Interstitial ordering on the sodalite net, with V₁, V₂, V₃, V₄ and V₅

The infinite sodalite net has sites (2,1,0), (1,2,0), (2,0,1), (0,2,1), (1,0,2), (0,1,2), repeated with periods (2,2,2), (2,−2,2) and (−2,2,2), with metric R² = x² + y² + z². Each site has an occupation n = 0 or 1, and H = Σ V nᵢnⱼ, counting each pair once, with couplings labelled by symmetry class. The particles model guest atoms in the tetrahedral holes of a bcc metal, ignoring any lower symmetry of the host.

class | R² | example | pairs per site
1 | 2 | (2,1,0) to (1,2,0) | 2
2 | 4 | (2,−1,0) to (2,1,0) | 1
3 | 6 | (1,2,0) to (2,0,1) | 4
4 | 8 | (2,1,0) to (0,1,2) | 2
5 | 10 | (−2,1,0) to (1,2,0) | 4

Bound the least energy per site E₀ at each filling θ from 0 to 1/2, for (V₁, V₂, V₃, V₄, V₅) = (8, 4, 2, −1, 3), (4, −1, 2, −1, −1), (3, −1, 1, 1, 1), (10, 3, 1, 1, 1), (6, 3, 1, −1, 1) and (3, 1, 1, 1, 1).

With spatial averages θ = ⟨n⟩ and P = ⟨nᵢnⱼ⟩, the energy per site is E = 2V₁P₁ + V₂P₂ + 4V₃P₃ + 2V₄P₄ + 4V₅P₅. An inequality that holds in every state of a small cluster can be averaged over all the cluster's symmetry images. That makes it a linear constraint on these moments in any configuration, periodic or not. Below, a, b, c, … are the values on a cluster's sites, in order, and brackets give the classes of their pairs. Coexisting domains of two structures attain the chord between their points (θ, E). Kanamori's method proves a chord to be E₀ by writing E minus the chord as a sum of nonnegative terms.

For (8, 4, 2, −1, 3), E = 16P₁ + 4P₂ + 8P₃ − 2P₄ + 12P₅. A search of periodic cells suggests these structures, with moments (θ, P₁, P₂, P₃, P₄, P₅):
I: the empty lattice; (0, 0, 0, 0, 0, 0); E = 0
II: particles only where y ≡ 1 mod 4 (12-site cell); (1/6, 0, 0, 0, 1/6, 0); E = −1/3
III: particles only where x ≡ 1 mod 2 (6-site cell); (1/3, 0, 1/3, 0, 1/3, 0); E = 2/3
IV: particles only at (1,2,0), (3,2,0), (2,0,1), (0,1,2), (0,3,2), (2,0,3), with periods (4,0,0), (0,4,0), (0,0,4) (12-site cell); (1/2, 0, 1/2, 1/2, 0, 0); E = 6

On the triangle a (1,−2,0), b (2,1,0), c (1,0,2) [bc in class 3; ac in 4; ab in 5], the integer N = a+b−c has ⟨N⟩ = θ and ⟨N²⟩ = 3θ − 2P₃ − 2P₄ + 2P₅, so N(N−1) ≥ 0 gives L₁ = θ − P₃ − P₄ + P₅ ≥ 0.
Chord I–II is exact, as E + 2θ = 2L₁ + 16P₁ + 4P₂ + 10P₃ + 10P₅ ≥ 0.
On the 6-site cluster a (2,0,−1), b (2,−1,0), c (2,1,0), d (1,2,0), e (3,2,0), f (2,0,1) [ab, ac, bf, cd, ce, cf in 1; af, bc, de in 2; ad, ae, df, ef in 3; bd, be in 5], N = a+b+c+d+e+f has ⟨N⟩ = 6θ and ⟨N²⟩ = 6θ + 12P₁ + 6P₂ + 8P₃ + 4P₅, so (N−1)(N−2) ≥ 0 gives L₂ = 1 − 6θ + 6P₁ + 3P₂ + 4P₃ + 2P₅ ≥ 0.
Chord II–III is exact, as E − (6θ − 4/3) = 2L₁ + (4/3)L₂ + 8P₁ + (14/3)P₃ + (22/3)P₅ ≥ 0.
On (1,−2,0), (2,1,0), (2,0,1) [bc in 1; ac in 3; ab in 5], (a+b+c−1)(a+b+c−2) ≥ 0 gives L₃ = 1 − 3θ + P₁ + P₃ + P₅ ≥ 0.
On a (2,0,−1), b (2,−1,0), c (2,1,0), d (1,2,0), e (2,0,1), f (1,0,2) [ab, ac, be, cd, ce, ef in 1; ae, bc in 2; ad, bf, cf, de in 3; df in 4; af, bd in 5], N = a+b+c+d+e+f has ⟨N⟩ = 6θ and ⟨N²⟩ = 6θ + 12P₁ + 4P₂ + 8P₃ + 2P₄ + 4P₅, so (N−2)(N−3) ≥ 0 gives L₄ = 3 − 12θ + 6P₁ + 2P₂ + 4P₃ + P₄ + 2P₅ ≥ 0.
Chord III–IV is exact, as E − (32θ − 10) = 4L₁ + 4L₃ + 2L₄ ≥ 0.

So at chemical potential μ the ground state has θ = 1/6 for −2 < μ < 6 and θ = 1/3 for 6 < μ < 32. A linear program at fixed θ also bounds E₀, starting from the range that the one-site moment leaves each term alone (Fréchet's inequalities). The table gives its bound at the θ of II, III and IV as larger clusters are admitted, and the worst gap there, relative to the 32/9 by which III beats a random arrangement with the same θ, which has E = 38/9.

θ | 1/6 | 1/3 | 1/2 | gap
each term alone (Fréchet) | −1/3 | −2/3 | −1 | 197%
plus L on ≤ 3 sites | −1/3 | −2/3 | 4 | 56%
plus L on ≤ 6 sites | −1/3 | 2/3 | 6 | 0

For (4, −1, 2, −1, −1), E = 8P₁ − P₂ + 8P₃ − 2P₄ − 4P₅. The candidates are:
I: θ = 0, E = 0
V: particles only where 9x − 3y + 2z ≡ 0, 3, 12, 21 mod 24 (36-site cell); (2/9, 0, 1/18, 0, 1/9, 1/9); E = −13/18
III: θ = 1/3, E = −1
VI: particles only at (0,−1,−2), (3,0,−2), (0,1,−2), (0,−2,−1), (−2,0,−1), (2,0,−1), (0,2,−1), (0,−2,1), (−2,0,1), (2,0,1), (0,2,1), (0,−1,2), (3,0,2), (0,1,2), (1,4,2), (1,−2,4), (2,−1,4), (−2,1,4), (2,1,4), (−1,2,4), (1,2,4), (3,2,4), (2,3,4), (1,0,6), with periods (4,4,0), (4,−4,0), (4,0,8) (48-site cell); (1/2, 1/6, 1/3, 1/6, 1/3, 1/3); E = 1/3

On the sites of L₁, (b+c−a)(b+c−a−1) ≥ 0 gives L₅ = θ + P₃ − P₄ − P₅ ≥ 0.
On a (2,−1,0), b (2,1,0), c (1,2,0), d (3,2,0) [bc, bd in 1; ab, cd in 2; ac, ad in 5], N = b+c+d−a has ⟨N⟩ = 2θ and ⟨N²⟩ = 4θ + 4P₁ − 4P₅, so N(N−1) ≥ 0 gives L₆ = θ + 2P₁ − 2P₅ ≥ 0.
On the tetrahedron a (2,1,0), b (−1,2,0), c (1,2,0), d (2,0,1) [ac, ad in 1; bc in 2; cd in 3; ab in 5; bd in a further class 7, with R² = 14], N = a−b+c+d has ⟨N⟩ = 2θ and ⟨N²⟩ = 4θ + 4P₁ − 2P₂ + 2P₃ − 2P₅ − 2P₇, so N(N−1) ≥ 0 gives θ + 2P₁ − P₂ + P₃ − P₅ − P₇ ≥ 0. On the tetrahedron a (0,1,−2), b (3,2,0), c (2,0,1), d (0,2,1) [bc in 3; cd in 4; ad, bd in 5; ab, ac in 7], N = a+b+c−d has ⟨N⟩ = 2θ and ⟨N²⟩ = 4θ + 2P₃ − 2P₄ − 4P₅ + 4P₇, so N(N−1) ≥ 0 gives θ + P₃ − P₄ − 2P₅ + 2P₇ ≥ 0. Adding these two with weights 2 and 1 cancels P₇ and leaves L₇ = 3θ + 4P₁ − 2P₂ + 3P₃ − P₄ − 4P₅ ≥ 0.
Chord I–V is exact, as E + (13/4)θ = (3/2)L₅ + (1/4)L₆ + (1/2)L₇ + (11/2)P₁ + 5P₃ ≥ 0.
On the regular hexagon a (2,1,0), b (1,2,0), c (2,0,1), d (0,2,1), e (1,0,2), f (0,1,2) [ab, ac, bd, ce, df, ef in 1; ad, ae, bc, bf, cf, de in 3; af, be, cd in 4], N = a+b+c+d+e+f has ⟨N⟩ = 6θ and ⟨N²⟩ = 6θ + 12P₁ + 12P₃ + 6P₄, so (N−1)(N−2) ≥ 0 gives L₈ = 1 − 6θ + 6P₁ + 6P₃ + 3P₄ ≥ 0.
Chord V–III is exact, as E − (−(5/2)θ − 1/6) = 2L₅ + (1/2)L₇ + (1/6)L₈ + 5P₁ + (7/2)P₃ ≥ 0.
On (2,−1,0), (2,1,0), (1,2,0) [bc in 1; ab in 2; ac in 5], (b+c−a)(b+c−a−1) ≥ 0 gives L₉ = θ + P₁ − P₂ − P₅ ≥ 0.
On (1,2,0), (2,0,1), (0,1,2) [all pairs in class 3], (a+b+c−1)(a+b+c−2) ≥ 0 gives L₁₀ = 1 − 3θ + 3P₃ ≥ 0.
On (2,1,0), (1,2,0), (2,0,1) [ab, ac in 1; bc in 3], (a+b+c−1)(a+b+c−2) ≥ 0 gives L₁₁ = 1 − 3θ + 2P₁ + P₃ ≥ 0.
On the sites of L₈, N = a+b+c+d+e+f has ⟨N⟩ = 6θ and ⟨N²⟩ = 6θ + 12P₁ + 12P₃ + 6P₄, so (N−2)(N−3) ≥ 0 gives L₁₂ = 1 − 4θ + 2P₁ + 2P₃ + P₄ ≥ 0.
Chord III–VI is exact, as E − (8θ − 11/3) = 3L₅ + L₉ + (1/6)L₁₀ + (5/2)L₁₁ + L₁₂ ≥ 0.
So θ = 2/9 for −13/4 < μ < −5/2 and θ = 1/3 for −5/2 < μ < 8.

For (3, −1, 1, 1, 1), E = 6P₁ − P₂ + 4P₃ + 2P₄ + 4P₅. The candidates are:
I: θ = 0, E = 0
VII: particles only at (0,2,1), (0,2,3), with periods (4,0,0), (0,4,0), (0,0,4) (12-site cell); (1/6, 0, 1/6, 0, 0, 0); E = −1/6
III: θ = 1/3, E = 1/3
IV: θ = 1/2, E = 3/2

Chord I–VII is exact, as E + θ = L₉ + 5P₁ + 4P₃ + 2P₄ + 5P₅ ≥ 0.
Chord VII–III is exact, as E − (3θ − 2/3) = (2/3)L₈ + L₉ + P₁ + 5P₅ ≥ 0.
Chord III–IV is exact, as E − (7θ − 2) = L₉ + 2L₁₂ + P₁ + 5P₅ ≥ 0.
So θ = 1/6 for −1 < μ < 3 and θ = 1/3 for 3 < μ < 7.

For (10, 3, 1, 1, 1), E = 20P₁ + 3P₂ + 4P₃ + 2P₄ + 4P₅. The candidates are:
I: θ = 0, E = 0
VIII: particles only at (0,2,1), with periods (2,2,2), (2,−2,2), (−2,2,2) (6-site cell); (1/6, 0, 0, 0, 0, 0); E = 0
IX: particles only at (3,2,0), (0,1,2), (2,0,3), with periods (4,0,0), (0,4,0), (0,0,4) (12-site cell); (1/4, 0, 0, 1/8, 0, 0); E = 1/2
X: particles only at (0,−1,−2), (0,1,−2), (0,3,−2), (−2,0,−1), (−1,−2,0), (1,−2,0), (3,−2,0), (1,2,0), (3,2,0), (5,2,0), (−2,0,1), (2,0,1), (0,1,2), (0,3,2), (0,5,2), (−2,0,3), (2,0,3), (2,0,5), with periods (4,4,4), (4,−4,4), (−4,4,4) (48-site cell); (3/8, 0, 1/4, 1/4, 0, 0); E = 7/4
IV: θ = 1/2, E = 7/2

Chord I–VIII is exact, as E = 20P₁ + 3P₂ + 4P₃ + 2P₄ + 4P₅ ≥ 0.
Chord VIII–IX is exact, as E − (6θ − 1) = L₂ + 14P₁ + 2P₄ + 2P₅ ≥ 0.
On a (2,0,−1), b (2,−1,0), c (2,1,0), d (1,2,0), e (3,2,0), f (2,0,1), g (1,0,2), k (3,0,2), add these lines, whose means follow the arrows:
  −2(d + e + g + k) − 3(a + b + c + f) → −20θ
  2(ab + ac + bf + cd + ce + cf + fg + fk) → 16P₁
  2(af + bc) + de + gk → 6P₂
  ad + ae + bg + bk + cg + ck + df + ef → 8P₃
  dg + ek → 2P₄
  2(ag + ak + bd + be) → 8P₅
Over 2⁸ states the least sum is −4, so L₁₃ = 2 − 10θ + 8P₁ + 3P₂ + 4P₃ + P₄ + 4P₅ ≥ 0.
Chord IX–X is exact, as E − (10θ − 2) = L₁₃ + 12P₁ + P₄ ≥ 0.
On the tetrahedron a (2,−1,0), b (2,1,0), c (1,2,0), d (2,0,1) [ad, bc, bd in 1; ab in 2; cd in 3; ac in 5], N = a+b+c+d has ⟨N⟩ = 4θ and ⟨N²⟩ = 4θ + 6P₁ + 2P₂ + 2P₃ + 2P₅, so (N−1)(N−2) ≥ 0 gives L₁₄ = 1 − 4θ + 3P₁ + P₂ + P₃ + P₅ ≥ 0.
Chord X–IV is exact, as E − (14θ − 7/2) = (1/2)L₁₂ + 3L₁₄ + 10P₁ + (3/2)P₄ + P₅ ≥ 0.
So θ = 1/6 for 0 < μ < 6, θ = 1/4 for 6 < μ < 10 and θ = 3/8 for 10 < μ < 14.

For (6, 3, 1, −1, 1), E = 12P₁ + 3P₂ + 4P₃ − 2P₄ + 4P₅. The candidates are:
I: θ = 0, E = 0
II: θ = 1/6, E = −1/3
III: θ = 1/3, E = 1/3
XI: particles only at (2,1,0), (2,3,0), (2,0,1), (0,2,1), (0,1,2), (0,3,2), with periods (4,0,0), (0,4,0), (0,0,4) (12-site cell); (1/2, 1/6, 1/3, 1/6, 1/2, 1/6); E = 10/3

Chord I–II is exact, as E + 2θ = 2L₁ + 12P₁ + 3P₂ + 6P₃ + 2P₅ ≥ 0.
Chord II–III is exact, as E − (4θ − 1) = 2L₁ + L₂ + 6P₁ + 2P₃ ≥ 0.
On a (2,0,−1), b (2,−1,0), c (2,1,0), d (1,2,0), e (3,2,0), f (2,0,1), g (0,2,1), k (1,0,2), add:
  −(f + k) − 2(a + b + c + e) → −10θ
  2fk + ab + ac + bf + ce + cf + dg → 8P₁
  af + bc + de → 3P₂
  ae + bk + ck − (df + gk) → P₃
  −(dk + fg) → −2P₄
  ak + be + eg → 3P₅
Over 2⁸ states the least sum is −3, so L₁₅ = 3 − 10θ + 8P₁ + 3P₂ + P₃ − 2P₄ + 3P₅ ≥ 0.
Chord III–XI is exact, as E − (18θ − 17/3) = L₃ + (1/6)L₁₀ + (3/2)L₁₁ + L₁₅ ≥ 0.
So θ = 1/6 for −2 < μ < 4 and θ = 1/3 for 4 < μ < 18.

For (3, 1, 1, 1, 1), E = 6P₁ + P₂ + 4P₃ + 2P₄ + 4P₅. The candidates are:
I: θ = 0, E = 0
VIII: θ = 1/6, E = 0
XII: particles only at (0,3,−2), (1,2,0), (3,2,0), (−2,0,1), (0,1,2), (2,0,3), with periods (0,4,0), (4,0,4), (4,0,−4) (24-site cell); (1/4, 0, 1/12, 1/12, 0, 0); E = 5/12
XIII: particles only at (0,1,−2), (0,3,−2), (1,2,0), (3,2,0), (−2,0,1), (0,1,2), (0,3,2), (2,0,3), with periods (0,4,0), (4,0,4), (4,0,−4) (24-site cell); (1/3, 0, 1/4, 1/6, 0, 0); E = 11/12
X: θ = 3/8, E = 5/4
IV: θ = 1/2, E = 5/2

Chord I–VIII is exact, as E = 6P₁ + P₂ + 4P₃ + 2P₄ + 4P₅ ≥ 0.
On the sites of L₄, N = a+b+c+d+e+f has ⟨N⟩ = 6θ and ⟨N²⟩ = 6θ + 12P₁ + 4P₂ + 8P₃ + 2P₄ + 4P₅, so (N−1)(N−2) ≥ 0 gives L₁₆ = 1 − 6θ + 6P₁ + 2P₂ + 4P₃ + P₄ + 2P₅ ≥ 0.
Chord VIII–XII is exact, as E − (5θ − 5/6) = (1/3)L₈ + (1/2)L₁₆ + P₁ + (1/2)P₄ + 3P₅ ≥ 0.
On a (2,0,−1), b (0,2,−1), c (2,−1,0), d (2,1,0), e (1,2,0), f (3,2,0), g (2,3,0), k (2,0,1), l (0,2,1), m (1,0,2), o (3,0,2), add:
  −2(b + c + g + l + m + o) − 4(a + d + e + f + k) → −32θ
  3(ad + de + df + dk) + 2(ac + be + ck + eg + el + fg + km + ko) → 28P₁
  2(ak + ef) + bl + cd + dg + mo → 8P₂
  2(ae + af + ek + fk) + bd + bg + cm + co + dl + dm + do + gl → 16P₃
  2(ab + em + fo + kl) → 8P₄
  2(am + ao + bf + fl) + ag + ce + cf + gk → 12P₅
Over 2¹¹ states the least sum is −6, so L₁₇ = 3 − 16θ + 14P₁ + 4P₂ + 8P₃ + 4P₄ + 6P₅ ≥ 0.
Chord XII–XIII is exact, as E − (6θ − 13/12) = (1/3)L₈ + (1/4)L₁₇ + (1/2)P₁ + (5/2)P₅ ≥ 0.
Chord XIII–X is exact, as E − (8θ − 7/4) = L₁₂ + (1/4)L₁₇ + (1/2)P₁ + (5/2)P₅ ≥ 0.
Chord X–IV is exact, as E − (10θ − 5/2) = (1/2)L₄ + L₁₂ + P₁ + (1/2)P₄ + 3P₅ ≥ 0.
So θ = 1/6 for 0 < μ < 5, θ = 1/4 for 5 < μ < 6, θ = 1/3 for 6 < μ < 8 and θ = 3/8 for 8 < μ < 10.

The searches whose results were kept took 0.4 s, with candidate clusters and inequalities already listed.